Stability against breakup of a biexciton with hole masses 1.25 and 1 and electron mass 1

Four point charges move in continuous three-dimensional space, with H = Σ pᵢ²/2mᵢ + Σᵢ<ⱼ qᵢqⱼ/rᵢⱼ and ħ = 1. Particles 1 to 4 have charges +1, +1, −1, −1 and masses 1.25, 1, 1, 1. E is the bottom of the spectrum, at zero total momentum, with identical particles symmetric in space. Labels such as 13 name groups of particles. Is there a bound state, and by how much?

All bounds are rounded outwards (lower ones down, upper ones up), with T and the required −V rounded up. Percentages come from the printed numbers and, except the first trial function's, are rounded down.

By the HVZ theorem the continuum starts at the lowest breakup into two fragments. A trial energy proves binding only against lower bounds on those. A fragment with no attraction counts as 0, and a pair with attraction −g/r and ν = 1/mᵢ + 1/mⱼ has −g²/(2ν). Triples are bounded below by a verified local energy (Barta) or by their pairs. Upper bounds come from Gaussians or from their own breakups. Rounded outwards:
13, 14: g = 1, ν = 1.8, energy [−0.27778, −0.27777]
23, 24: g = 1, ν = 2, energy −0.25
123, 124: [−0.28258, −0.28067], at least 1.0% below its pair 13
134: [−0.29238, −0.29066], at least 4.6% below its pair 13
234: [−0.26380, −0.26200], at least 4.8% below its pair 23

The breakups, up to symmetry, are:
fragments | their charges | energy
13 + 24 | 0, 0 | [−0.52778, −0.52777]
134 + 2 | −1, +1 | [−0.29238, −0.29066]
123 + 4 | +1, −1 | [−0.28258, −0.28067]
234 + 1 | −1, +1 | [−0.26380, −0.26200]
12 + 34 | +2, −2 | 0
The lowest is 13 + 24.

A first trial function is exp(−Σ aᵢⱼrᵢⱼ²), with a₁₃ = a₁₄ = 0.038, a₂₃ = a₂₄ = 0.030 and the rest zero. Its kinetic energy is (3/2)Σaν ≈ (3/2)(2 × 0.038 × 1.8 + 2 × 0.030 × 2) ≈ 0.385. Each ⟨1/r⟩ is √(8/(πΩ)), where Ω is the pair's resistance in a network of conductances aᵢⱼ: Ω₁₂ = 29.82, Ω₁₃ = Ω₁₄ = 20.51, Ω₂₃ = Ω₂₄ = 24.02, Ω₃₄ = 29.41. The potential energy is 0.2922 − 2 × 0.3524 − 2 × 0.3256 + 0.2943 ≈ −0.770. The total, about −0.385, is 27% short of −0.52778.

Sums of such Gaussians, symmetrized and with every aᵢⱼ locally optimized as a random search adds terms, under a growing cap on their widths, give in ball arithmetic the upper bounds U. Margins are relative, and rounded down.
Gaussians | U | margin below −0.52778 | seconds
1 | −0.446 | −15.5% | 0.05
3 | −0.512 | −2.99% | 0.1
8 | −0.534 | 1.17% | 0.4
20 | −0.54278 | 2.84% | 1.1
60 | −0.54462 | 3.19% | 3.4
200 | −0.54477 | 3.21% | 16

U first passes −0.52778 with eight Gaussians. The system is bound, by at least 0.0169. A separate comparison with the clamped-nuclei curve of H₂ gives E ≥ −0.6088, so the binding energy is at most 0.0811.

In the last trial state (⟨1/r⟩ is rounded so as to raise the energy, and ⟨r⟩ is uncertified):
pairs | qᵢqⱼ | ⟨1/r⟩ | ⟨r⟩ | ⟨r⟩ of the pair alone
12 | +1 | 0.23369 | 5.69 | –
13, 14 | −1 | 0.40512 | 4.14 | 2.70
23, 24 | −1 | 0.37290 | 4.36 | 3.00
34 | +1 | 0.23284 | 5.73 | –
Its potential energy is thus V ≤ −1.0895, and its kinetic energy is found to be T ≤ 0.16048/m₁ + 0.12937/m₂ + 0.14352/m₃ + 0.14352/m₄. For other masses the same state, best dilated, gives E ≤ −V²/(4T). That proves binding if it's below each breakup whose fragments don't have opposite charges, since a 1/r tail binds any that do. For example:
change | T | E ≤ | those breakups ≥ | verdict
m₁ × 0.8 | 0.57689 | −0.5144 | −0.5000 (13 + 24) | bound
m₁ × 1.25 | 0.51912 | −0.5716 | −0.5549 (13 + 24) | bound
m₂ × 0.8 | 0.57714 | −0.5141 | −0.5000 (13 + 24) | bound
m₂ × 1.25 | 0.51892 | −0.5718 | −0.5556 (13 + 24) | bound
m₃ × 0.8 | 0.58068 | −0.5110 | −0.5000 (14 + 23) | bound
m₃ × 1.25 | 0.51609 | −0.5750 | −0.5625 (13 + 24) | bound
m₃ and m₄ × 0.8 | 0.61656 | −0.4813 | −0.4662 (13 + 24) | bound
m₃ and m₄ × 1.25 | 0.48739 | −0.6088 | −0.5903 (13 + 24) | bound
At the original masses it's enough that −V ≥ 1.0725 > √(4 × 0.54480 × 0.52778). The repulsions add up to at most 0.4666 and can only raise thresholds, so they could all be 3.6% stronger.

Suppose that only one level of the trial state's symmetry lay below ρ = −0.52778, which isn't proved. With the state's variance of 0.00611 and ρ − U ≥ 0.0169, Temple's inequality would give E ≥ −0.5447719 − 0.00611/0.0169 ≥ −0.907, no better than −0.6088. A further calculation, which weights the residual by the inverse kinetic energy (Lehmann and Goerisch), would give −0.545133. Without the hypothesis, this shows only that some level lies between that value and ρ.